An organic radical with 20 nuclei, in a field

An electron spin 1/2 has H = 40 Sᶻ + Σ A S·I (model values, MHz) with 1 × ³¹P (I = 1/2, A = 20), 2 × ¹H (I = 1/2, A = 10), 9 × ¹H (I = 1/2, A = 6), 6 × ²H (I = 1, A = 5) and 2 × ¹⁹F (I = 1/2, A = 4). Bound the lowest energy E at M = Sᶻ + Σ Iᶻ = −11/2, 1/2 and 19/2.

Bounds are rounded outwards (lower ones down, upper ones up), and the pieces' minima and the coefficients in Hψ/ψ are rounded down. Gains and percentages come from the printed bounds.

A star of bonds has no sign problem, so by Perron–Frobenius each group's total spin K is maximal in the lowest state, K = (1/2, 1, 9/2, 6, 1). Give each a piece A S·K + βSᶻ − μm, with m = Sᶻ + Kᶻ. These sum to H − μM if Σβ = 40 + 4μ, and then E ≥ μM + the sum of their minima. Their lower Breit–Rabi levels are −A/4 − μm − ½√(A²(K+½)² + 2Aβm + β²), or AK/2 ± β/2 − μm in the stretched states m = ±(K+½). With μ = 0, β = (23, 12, 0, 0, 5) gives E ≥ −20.240 − 13.557 − 16.500 − 17.500 − 5.500 = −73.297 at every M.

Barta's bound is E ≥ min Hψ/ψ for any ψ > 0, with the off-diagonal elements made negative. View a group as 2K qubits with n up, and take ψ = Π zⁿ. To the diagonal energy, flip-flops add −Σ|A|z(2K − n)/2 with the electron up, and −Σ|A|n/(2z) with it down.

M = −11/2. The basis state Sᶻ = −1/2, Kᶻ = (1/2, 1, 1/2, −6, −1) gives E ≤ −(40 + 20×1/2 + 10×1 + 6×1/2 − 5×6 − 4×1)/2 = −14.5. With μ = −1.3 the minima are:
  A = 20, β = 1.8, at m = 0: −5 − ½√(20² + 1.8²) ≥ −15.041
  A = 10, β = 4, at m = −1/2: −2.5 − 0.65 − ½√(15² − 40 + 4²) ≥ −10.239
  A = 6, β = 12, at m = −2: −1.5 − 2.6 − ½√(30² − 288 + 12²) ≥ −17.848
  A = 5, β = 15, at m = −5/2: −1.25 − 3.25 − ½√(32.5² − 375 + 15²) ≥ −19.552
  A = 4, β = 2, at m = −1/2: −1 − 0.65 − ½√(6² − 8 + 2²) ≥ −4.479
So E ≥ −15.041 − 10.239 − 17.848 − 19.552 − 4.479 + 7.15 = −60.009. With z = (1.1, 1.1, 0.69, 0.52, 0.9), Hψ/ψ is at least:
  electron up, Σn = 7: −80.33 + 21n₁ + 10.5n₂ + 5.07n₃ + 3.8n₄ + 3.8n₅, least at (0, 0, 0, 7, 0): −53.73
  electron down, Σn = 8: 20.5 − 19.091n₁ − 9.546n₂ − 7.348n₃ − 7.308n₄ − 4.223n₅, least at (1, 2, 5, 0, 0): −54.423
So E ≥ −54.423 by Barta. Diagonalizing 216 states certifies [−41.566, −41.565], with ⟨Kᶻ⟩ ≈ (0.002, −0.18, −1.77, −2.90, −0.59).

M = 1/2. The basis state Sᶻ = −1/2, Kᶻ = (1/2, 1, 9/2, −4, −1) gives E ≤ −(40 + 20×1/2 + 10×1 + 6×9/2 − 5×4 − 4×1)/2 = −31.5. With μ = −1 the minima are:
  A = 20, β = 6, at m = 0: −5 − ½√(20² + 6²) ≥ −15.441
  A = 10, β = 3, at m = −1/2: −2.5 − 0.5 − ½√(15² − 30 + 3²) ≥ −10.142
  A = 6, β = 10, at m = −1: −1.5 − 1 − ½√(30² − 120 + 10²) ≥ −17.333
  A = 5, β = 14, at m = −1/2: −1.25 − 0.5 − ½√(32.5² − 70 + 14²) ≥ −18.942
  A = 4, β = 3, at m = −1/2: −1 − 0.5 − ½√(6² − 12 + 3²) ≥ −4.373
So E ≥ −15.441 − 10.142 − 17.333 − 18.942 − 4.373 − 0.5 = −66.731. With z = (1.5, 1.5, 1.5, 2, 1.2), Hψ/ψ is at least:
  electron up, Σn = 13: −155.8 + 25n₁ + 12.5n₂ + 7.5n₃ + 7.5n₄ + 4.4n₅, least at (0, 0, 9, 2, 2): −64.5
  electron down, Σn = 14: 20.5 − 16.667n₁ − 8.334n₂ − 5n₃ − 3.75n₄ − 3.667n₅, least at (1, 2, 9, 2, 0): −65.335
So E ≥ −65.335 by Barta. Diagonalizing 353 states certifies [−50.0166, −50.0165], with ⟨Kᶻ⟩ ≈ (0.21, 0.31, 0.46, −0.06, −0.17).

M = 19/2. The basis state Sᶻ = −1/2, Kᶻ = (1/2, 1, 9/2, 5, −1) gives E ≤ −(40 + 20×1/2 + 10×1 + 6×9/2 + 5×5 − 4×1)/2 = −54. With μ = −0.3 the minima are:
  A = 20, β = 19.3, at m = 0: −5 − ½√(20² + 19.3²) ≥ −18.897
  A = 10, β = 8.6, at m = 1/2: −2.5 + 0.15 − ½√(15² + 86 + 8.6²) ≥ −12.161
  A = 6, β = 3.2, at m = 3: −1.5 + 0.9 − ½√(30² + 115.2 + 3.2²) ≥ −16.612
  A = 5, β = 4.2, at m = 7/2: −1.25 + 1.05 − ½√(32.5² + 147 + 4.2²) ≥ −17.671
  A = 4, β = 3.5, at m = 1/2: −1 + 0.15 − ½√(6² + 14 + 3.5²) ≥ −4.795
So E ≥ −18.897 − 12.161 − 16.612 − 17.671 − 4.795 − 2.85 = −72.986. With z = (3.062, 4.675, 8.459, 10.35, 2.697), Hψ/ψ is at least:
  electron up, Σn = 22: −647.551 + 40.62n₁ + 28.375n₂ + 28.377n₃ + 28.375n₄ + 7.394n₅, least at (0, 2, 6, 12, 2): −65.251
  electron down, Σn = 23: 20.5 − 13.266n₁ − 6.07n₂ − 3.355n₃ − 2.742n₄ − 2.742n₅, least at (1, 2, 9, 11, 0): −65.263
So E ≥ −65.263 by Barta. Diagonalizing 73 states certifies [−60.1909, −60.1908], with ⟨Kᶻ⟩ ≈ (0.43, 0.85, 3.54, 4.46, 0.65).

Each bound's distance from the upper end of E's enclosure, relative to that end's gain below the basis state. The last two bounds optimize a log ψ that is quadratic in the n's:
M | gain | pieces | Barta | quadratic, lower | quadratic, upper
−11/2 | 27.065 | 68% | 48% | −41.646 (0.30%) | −41.565 (<0.01%)
1/2 | 18.5165 | 90% | 83% | −50.32 (1.6%) | −50.0151 (<0.01%)
19/2 | 6.1908 | 207% | 82% | −60.49 (4.8%) | −60.1880 (0.045%)